Intensity-dependent Rabi model: can a converged truncation be trusted?

A doublet (σz = ±1, σ₊ = σ₋† = |↑⟩⟨↓|) couples to an untruncated oscillator a. In units of a's quantum,
H = a†a + 10σz + 0.6(a√(a†a) + √(a†a)a†)(σ₊ + σ₋).
Among the states that H connects to |0,↓⟩ (no quanta), the lowest level seems to settle when a few are kept. Is that plateau the sector's ground energy?

Bounds are rounded outwards (lower ones down, upper ones up).

a√(a†a)σ₊ annihilates |0,↓⟩, and √(a†a)a†σ₊ and √(a†a)a†σ₋ alternately generate |0,↓⟩, |1,↑⟩, |2,↓⟩, |3,↑⟩, |4,↓⟩, …. In this chain d(n) = ⟨n|H|n⟩ and β(n) = ⟨n−1|H|n⟩², counting sites from 0.
|2j,↓⟩: d(2j) = 2j − 10, β(2j) = 0.36(2j)².
|2j+1,↑⟩: d(2j+1) = (2j+1) + 10 = 2j + 11, β(2j+1) = 0.36(2j+1)².
Thus d = −10, 11, −8, 13, −6, 15, −4, 17, … and β = 0, 0.36, 1.44, 3.24, 5.76, 9, 12.96, 17.64, ….

Cut after sites 1, 2, 3, 4, 6 and 8, the chain gives the upper bounds −10.01712888, −10.01773044, −10.01777724, −10.01778061, −10.01778101 and −10.01778101.

Further along, a flat wave of alternating sign has about this energy:
n | (d(n) + d(n+1))/2 | β(n+1) | β(n+2) | mean d minus both √β
2 | 2.5 | 3.24 | 5.76 | −1.70
4 | 4.5 | 9 | 12.96 | −2.10
10 | 10.5 | 43.56 | 51.84 | −3.30
20 | 20.5 | 158.76 | 174.24 | −5.30
40 | 40.5 | 605.16 | 635.04 | −9.30
100 | 100.5 | 3672.36 | 3745.44 | −21.3
200 | 200.5 | 14544.36 | 14689.44 | −41.3
400 | 400.5 | 57888.36 | 58177.44 | −81.3

Far out, d grows as 2j and √β as 1.2j. Put the amplitudes 1, −1, … on the 10 sites from n = 2j, which have nine links between them. The energy is (Σd − 2Σ√β)/10:
j | Σd | Σ√β ≥ | energy ≤
10 | 245 | 135 | −2.5
50 | 1045 | 567 | −8.9
100 | 2045 | 1107 | −16.9
200 | 4045 | 2187 | −32.9
1000 | 20045 | 10827 | −160.9
Its leading term is (2 − 18·1.2/10)j ≈ −0.160j, which tends to −∞. So H has no lower bound in this sector, and −10.01778101 is not a ground-state energy.

Longer cuts give −10.01778101 after site 42, −12.75 after site 70 and −25 after site 140.